Error bounds on the spin population of As in GeAs

GeAs has a bond of 2.26 Å, with z pointing from Ge to As. Ĥ is the Coulomb Hamiltonian of 9 electrons (56 more are frozen) in 8 orbitals: 12σ² 13σ² 14σ² 7π³ of Hartree–Fock (ROHF) in cc-pVTZ, and the 3 virtual combinations closest to the STO-3G space. Its rounded integrals define a finite-basis problem, not the continuum one. Energies are in mEh, with totals counted from E(ROHF) = −4309.623 Eh. The spin-averaged Fock levels are 12σ −769 (67% on As), 13σ −540 (61% on Ge), 14σ −327 (52% on Ge), 7π −300/−178, 8π 92/102 and 15σ 330 (54% on Ge). Percentages are uncertified weights of orbitals on atoms and, below, of vectors in excitations i → a of the ROHF determinant (only the largest are listed).

ψ is the lowest of 588 ²B₂ states (in C₂v), and A is the spin population of As, n↑ − n↓ on that atom for the largest S_z. Operators are projected on these states. Atomic orbitals are the valence STO-3G functions, projected on the active orbitals and Löwdin-orthogonalized. Enclose ⟨A⟩ in ψ from the means E, a and standard deviations σ, Δ of Ĥ, A in trial states φ: configuration interaction truncated by excitation rank. A sharp floor under the second level may be used. Bounds are rounded outwards. Widths are taken from the printed bounds; other table entries, intermediate steps and diagnostics use unrounded values.

As an exception, ratios quoted in the text come from the printed numbers. Bounds on sin θ are rounded up, and the worst-case cos θ down.

The one-electron matrix of n↑ has the rounded eigenvalues 0 (×4), 1 (×4). Filling the unrounded ones from either end with 5 up spins and 4 down spins gives A₋ = −3 ≤ A ≤ A₊ = 4. The determinant's Δ² = 0.695² is 66% 7π → 8π, 20% 14σ → 15σ and 13% 12σ → 15σ, and its σ² = 226² is 28% 14σ 7π → 8π 15σ, 20% 7π² → 8π² and 13% 13σ² → 8π². The second ²B₂ level (93% 7π → 8π), rounded down, is β = 75. A verified Cholesky factorization of Ĥ − β plus a rank-one term proves that only ψ lies below it (this step needs the whole matrix, and is not timed below).

Write ψ = φ cos θ + χ sin θ, with χ ⊥ φ. Any admixture of levels above β adds to the spread of φ's energy, so (Temple, Eckart) tan θ ≤ σ/(β − E), which for CISD is 80.26/(75 + 56.1): at worst, sin θ = 0.523 and cos θ = 0.8523. If B ⪰ 0 has mean b in φ, Cauchy–Schwarz gives ⟨B⟩ ≥ ⟨ψ|B|φ⟩²/b ≥ (b cos θ − Δ sin θ)²/b for a positive bracket (Weinhold). Here a = 0.797 and Δ = 0.7525. For B = A + 3 the bracket is 3.797×0.8523 − 0.7525×0.523 = 2.843, so ⟨A⟩ ≥ −3 + 2.843²/3.797 ≈ −0.9. For B = 4 − A the bracket is 3.203×0.8523 − 0.7525×0.523 = 2.336, so ⟨A⟩ ≤ 4 − 2.336²/3.203 ≈ 2.30.

The same steps for each trial state, with the milliseconds taken to find it, give:
φ | dimension | ms | E | σ | a | Δ | sin θ ≤ | lower | upper
ROHF | 1 | <0.1 | 0.0 | 226 | 0.781 | 0.695 | 0.950 | −2.93 | 3.97
CIS | 10 | 0.2 | −0.9 | 225 | 0.846 | 0.674 | 0.948 | −2.91 | 3.96
CISD | 73 | 0.5 | −56.1 | 80.3 | 0.797 | 0.752 | 0.523 | −0.87 | 2.30
CISDT | 240 | 2 | −58.4 | 56.3 | 0.811 | 0.748 | 0.389 | −0.28 | 1.81
CISDTQ | 462 | 11 | −60.4 | 16.3 | 0.808 | 0.754 | 0.120 | 0.57 | 1.04
CISDTQ5 | 568 | 19 | −60.6 | 5.14 | 0.808 | 0.754 | 0.0379 | 0.74 | 0.87

Every interval contains the ROHF value, 0.781, so the direction of the correlation shift is not decided. ⟨A⟩ is positive, as CISDTQ is the first to prove. The width at CISDTQ5 is 4.9 times 0.0267, the distance from ROHF's 0.7813 to the uncertified true 0.8080.

Diagonalization (uncertified) gives E₀ = −60.59 and ⟨A⟩ = 0.8080, and locates the slack. For some of the trial states, the table compares the bound on sin θ that an exact E₀ would allow with the true value, and then shows what the error χ is made of and how much it changes ⟨A⟩:
φ | E − E₀ | Eckart's √((E − E₀)/(β − E₀)) | true sin θ | χ | unsigned cosine of χ and (A − a)φ | linear term, sin 2θ ⟨χ, Aφ⟩ | ⟨A⟩ − a
CISD | 4.5 | 0.19 | 0.065 | 46% triples | 0.11 | 0.011 | 0.011
CISDT | 2.2 | 0.13 | 0.043 | 85% quadruples | 0.043 | −0.0028 | −0.0030
CISDTQ | 0.15 | 0.034 | 0.0096 | 87% 5-fold excitations | 0.0069 | 0.00010 | 5.8×10⁻⁵
CISDTQ5 | 0.013 | 0.0097 | 0.0025 | 97% 6-fold excitations | 0.017 | 6.3×10⁻⁵ | 6.4×10⁻⁵

At CISDT, the bound on sin θ is 9.0 times the truth: it allows for an error only 136 above E₀, while the root-mean-square excitation is 1300. For CISDT, (A − a)φ is 95% singles and χ mainly quadruples, and taking the two as parallel overstates the linear term 23-fold.

With CISDTQ5's sin θ ≤ 0.0379, other observables are bounded too:
observable | range | ROHF | a | Δ | lower | upper
dipole moment μ_z, Σqz over all charges q, about the centre of nuclear charge (in D) | [−34, 46] | −1.5 | −0.9 | 8.04 | −1.6 | −0.2
Ge–As spin correlation, the scalar product of the valence spins on the two atoms | [−4.5, 0] | −0.7 | −0.93 | 0.882 | −1.01 | −0.86

Varying Ge–As, with new orbitals, CISDTQ5 gives:
Ge–As | β − E | σ | sin θ ≤ | range | a | Δ | lower | upper
2.26 Å | 136 | 5.14 | 0.0379 | [−3, 4] | 0.81 | 0.754 | 0.74 | 0.87
2.60 Å | 97 | 8.29 | 0.0853 | [−3, 4] | 0.97 | 0.710 | 0.81 | 1.11
3.10 Å | 64 | 10.3 | 0.159 | [−3, 4] | 1.23 | 0.576 | 0.94 | 1.49
3.60 Å | 47 | 4.01 | 0.0846 | [−3, 4] | 1.52 | 0.333 | 1.43 | 1.60